Temple's inequality by Wick ordering in two dimensions

(a) A particle in two dimensions has H = −∇² + V with V = x⁴/4 + x²y²/4 + y⁴/4 + 4x² (ħ²/2m = 1). E₀ is its lowest energy. Enclose E₀ from the mean and variance of H in a Gaussian.
(b) As in (a), with V = x⁴/4 + x²y²/4 + y⁴/4 + 4x² + 4y².

Bounds are rounded outwards (lower ones down, upper ones up), and energy variances are rounded up. Gaps and percentages come from the rounded numbers as printed.

(a) The ground state is unchanged by every reversal of coordinates that keeps V; let E₁ be the next such level. With V₀ = 4x² + y²,
  V − V₀ = (1/4)(x² + y²/2 − 1)² + (3/16)(y² − 2)² + x²/2 − 1
V₀'s first such excited state is the one that grows as y² times its Gaussian, at 2 + 1 + 2 + 2 = 7, so E₁ ≥ 7 − 1 = 6 = ρ. If E₁ ≥ ρ, then (H − E₀)(H − ρ) ≥ 0, so a state of mean energy η < ρ and variance σ² gives Temple's bounds η − σ²/(ρ − η) ≤ E₀ ≤ η.

If a Gaussian φ² gives x the variance α, the Wick powers :x²: = x² − α, :x³: = x³ − 3αx and :x⁴: = x⁴ − 6αx² + 3α² are orthogonal, with ⟨(:xⁿ:)²⟩ = n!αⁿ. Mixed powers are their products. In them, the constant term of Hφ/φ is η and the rest gives σ².

Take φ = e^(−x² − y²/2), with variances (1/4, 1/2). Then
  Hφ/φ = x⁴/4 + x²y²/4 + y⁴/4 − y² + 3
    = (1/4):x⁴: + (1/4):x²y²: + (1/4):y⁴: + (1/2):x²: − (3/16):y²: + 177/64
  σ² = (1/4)²(3/32) + (1/4)²(1/16) + (1/4)²(3/2) + (1/2)²(1/8) + (3/16)²(1/2) ≤ 0.153
with 61% of that from :y⁴:. So η = 177/64 and E₀ ≥ 177/64 − 0.153/(6 − 177/64) > 2.718.

Take φ = e^(−17x²/16 − y²/2), with variances (4/17, 1/2). Then
  Hφ/φ = x⁴/4 + x²y²/4 + y⁴/4 − 33x²/64 − y² + 25/8
    = (1/4):x⁴: + (1/4):x²y²: + (1/4):y⁴: − (41/1088):x²: − (13/68):y²: + 3193/1156
  σ² = (1/4)²(6144/83521) + (1/4)²(16/289) + (1/4)²(3/2) + (41/1088)²(32/289) + (13/68)²(1/2) ≤ 0.121
with 77% of that from :y⁴:. So η = 3193/1156 and E₀ ≥ 3193/1156 − 0.121/(6 − 3193/1156) > 2.724.

So 2.724 ≤ E₀ ≤ 2.763, a gap of 1.4% of the zero-point energy. Numerically (uncertified) E₀ ≈ 2.7460. On the same scale the lower bounds 2.718 and 2.724 miss it by 1.0% and 0.80%, and the upper bounds 2.766 and 2.763 by 0.73% and 0.62%.

(b) With V₀ = 4x² + 4y²,
  V − V₀ = (1/4)(x² + y²/2)² + 3y⁴/16
V₀'s first such excited state is the one that grows as x² times its Gaussian, at 2 + 2 + 4 + 4 = 12, so E₁ ≥ 12 = ρ.

Take φ = e^(−x² − y²), with variances (1/4, 1/4). Then
  Hφ/φ = x⁴/4 + x²y²/4 + y⁴/4 + 4
    = (1/4):x⁴: + (1/4):x²y²: + (1/4):y⁴: + (7/16):x²: + (7/16):y²: + 263/64
  σ² = (1/4)²(3/32) + (1/4)²(1/64) + (1/4)²(3/32) + (7/16)²(1/8) + (7/16)²(1/8) ≤ 0.0606
with 39% of that from :x²:. So η = 263/64 and E₀ ≥ 263/64 − 0.0606/(12 − 263/64) > 4.10169.

Take φ = e^(−17x²/16 − 17y²/16), with variances (4/17, 4/17). Then
  Hφ/φ = x⁴/4 + x²y²/4 + y⁴/4 − 33x²/64 − 33y²/64 + 17/4
    = (1/4):x⁴: + (1/4):x²y²: + (1/4):y⁴: − (113/1088):x²: − (113/1088):y²: + 9489/2312
  σ² = (1/4)²(6144/83521) + (1/4)²(1024/83521) + (1/4)²(6144/83521) + (113/1088)²(32/289) + (113/1088)²(32/289) ≤ 0.0124
with 37% of that from :x⁴:. So η = 9489/2312 and E₀ ≥ 9489/2312 − 0.0124/(12 − 9489/2312) > 4.10266.

So 4.10266 ≤ E₀ ≤ 4.10424, a gap of 0.039% of the zero-point energy. Numerically (uncertified) E₀ ≈ 4.103382. On the same scale the lower bounds 4.10169 and 4.10266 miss it by 0.041% and 0.018%, and the upper bounds 4.10938 and 4.10424 by 0.15% and 0.021%.